The inverse-distance sum at H in SeH⁻ from energy bounds alone

SeH⁻ has a bond of 1.48 Å, with z pointing from Se to H. Ĥ is the Coulomb Hamiltonian of 8 electrons (28 more are frozen) in 9 orbitals: 7σ² 8σ² 4π⁴ of Hartree–Fock (RHF) in aug-cc-pVDZ, and the span of their 5 most occupied MP2 natural virtuals. Its rounded integrals define a finite-basis problem, not the continuum one. Energies are in mEh, with totals counted from E(RHF) = −2400.427 Eh. The Fock levels are 7σ −617 (84% on Se), 8σ −246 (63% on Se), 4π −90 (100% on Se), 9σ 534 (55% on Se), 5π 672 and 2δ 758. Percentages are uncertified weights of orbitals on atoms and, below, of vectors in excitations i → a of the RHF determinant (only the largest are listed).

ψ is the lowest of 1380 ¹A₁ states (in C₂v), and A is the inverse-distance sum at H, Σ1/r over the active electrons, with r measured from the H nucleus (in a₀⁻¹). Operators are projected on these states. Enclose ⟨A⟩ in ψ from the concavity of the lowest energy of Ĥ + λA, using a sharp floor under the second level and these trial states, found anew at each λ in fixed orbitals: configuration interaction with at most a given number of unpaired electrons, the seniority. Bounds are rounded outwards. Widths are taken from the printed bounds; other table entries, intermediate steps and diagnostics use unrounded values.

As exceptions, the worked example's bounds on ⟨A⟩, its δ, each λ* and ratios quoted in the text come from the printed numbers. The Ritz bound U is rounded up, and Temple's L down.

Shell by shell, RHF gives 2×0.4864 (7σ) + 2×0.6213 (8σ) + 4×0.2970 (4π) ≈ 3.403. A's spectrum lies between A₋ = 2.13 and A₊ = 4.51. With ψ as a trial state, the lowest ¹A₁ level of Ĥ + λ(A − 3.4) obeys E₀(λ) ≤ E₀(0) + λ(⟨A⟩ − 3.4). So ⟨A⟩ is enclosed by a Ritz bound U ≥ E₀(0) and Temple's L = E − σ²/(β − E) ≤ E₀(±λ), where E and σ are a trial state's mean energy and spread. β is the second level (at λ = 0, 95% 4π → 5π) rounded down, and is proved by an untimed Cholesky factorization after lifting the lowest state. λ is in mEh per a₀⁻¹.

Seniority 2 (406 functions) has U = −40.9. At λ = 500, L = −132.78 − 230.18²/(316 + 132.78) ≈ −250.9, so ⟨A⟩ ≥ 3.4 + (−250.9 + 40.9)/500 ≈ 2.98. At λ = −500, L = −125.51 − 212.79²/(293 + 125.51) ≈ −233.8, so ⟨A⟩ ≤ 3.4 + (−40.9 + 233.8)/500 ≈ 3.79.
λ | E | σ | β | L | ⟨A⟩
−2000 | −948.6 | 192 | −807 | −1208.4 | ≤ 3.99
−1000 | −342.5 | 203 | −70 | −493.2 | ≤ 3.86
−500 | −125.5 | 213 | 293 | −233.8 | ≤ 3.79
−200 | −54.5 | 220 | 390 | −163.2 | ≤ 4.02
−100 | −44.2 | 222 | 401 | −154.8 | ≤ 4.54
0 | −41.0 | 224 | 404 | −153.6 | –
100 | −45.1 | 225 | 401 | −159.1 | ≥ 2.21
200 | −56.5 | 227 | 390 | −171.8 | ≥ 2.74
500 | −132.8 | 230 | 316 | −250.9 | ≥ 2.98
1000 | −381.9 | 230 | 74 | −497.9 | ≥ 2.94
2000 | −1131.9 | 206 | −785 | −1254.7 | ≥ 2.79

Summed over excited states, the uncertified curvature −E₀″(0) is χ = 2×0.285²/493 (53% 8σ → 9σ) + 2×0.350²/698 (28% 8σ → 9σ) + … ≈ 0.000727. If the uncertainty δ = U − L(0) = 112.7 and χ stayed constant, ±λ would give a width of 2δ/λ + χλ, which is least, 0.81, at λ* = √(225.4/0.000727) ≈ 560. Of the actual 0.81, rounding aside, about 44% comes from curvature, 38% from the errors of L and the rest from the error of U. Upper bounds E cannot replace L: doing so at λ = ±10 would claim [3.3917, 3.3990], and miss the true 3.3894.

For each trial space, trying round λ in a range set by λ*, the excitation gap and A's spread, and with the width in units of 0.0141, the distance from RHF's 3.4035 to the uncertified true 3.3894:
trial | dimension | ms each | δ | λ* | best λ tried | lower | upper | width
RHF | 1 | <0.1 | 280 | 880 | ±500 | 2.2 | A₊ | 160
seniority 0 | 126 | 1 | 120 | 570 | ±500 | 2.7 | 4.1 | 99
seniority 2 | 406 | 12 | 110 | 560 | ±500 | 2.98 | 3.79 | 57
seniority 4 | 1006 | 140 | 2.2 | 78 | ±100 | 3.32 | 3.45 | 9.2
seniority 6 | 1366 | 370 | 0.025 | 8.3 | ±10 | 3.383 | 3.396 | 0.92

From seniority 2 to seniority 6, δ shrinks 4400-fold and the width 62-fold. The RHF value, 3.4035, is first excluded by seniority 6, and that proves that correlation in this space lowers ⟨A⟩ by 0.007 to 0.021 a₀⁻¹. Of the uncertified shift, −0.0141, changes of occupation (chiefly 8σ −0.039, 4π −0.069, 9σ +0.036, 5π +0.037 and 2δ +0.038) supply 0.0007. The other −0.0148 is off-diagonal, A_pq times the density matrix, with its largest terms from 8σ–9σ (2×0.339×(−0.0211) ≈ −0.014) and 7σ–9σ (2×0.153×(−0.0111) ≈ −0.0034).

Varying Se–H, with new orbitals but λ kept near its best value above, seniority 6 gives:
Se–H | RHF value | β − U | δ | λ | lower | upper
1.30 Å | 3.702 | 505 | 0.014 | ±5 | 3.6851 | 3.6941
1.48 Å | 3.403 | 482 | 0.025 | ±10 | 3.383 | 3.396
1.70 Å | 3.107 | 432 | 0.040 | ±10 | 3.081 | 3.098
2.00 Å | 2.805 | 359 | 0.057 | ±10 | 2.766 | 2.787
2.40 Å | 2.533 | 275 | 0.068 | ±10 | 2.461 | 2.484

So ⟨A⟩ falls at each step from 1.30 Å to 2.40 Å.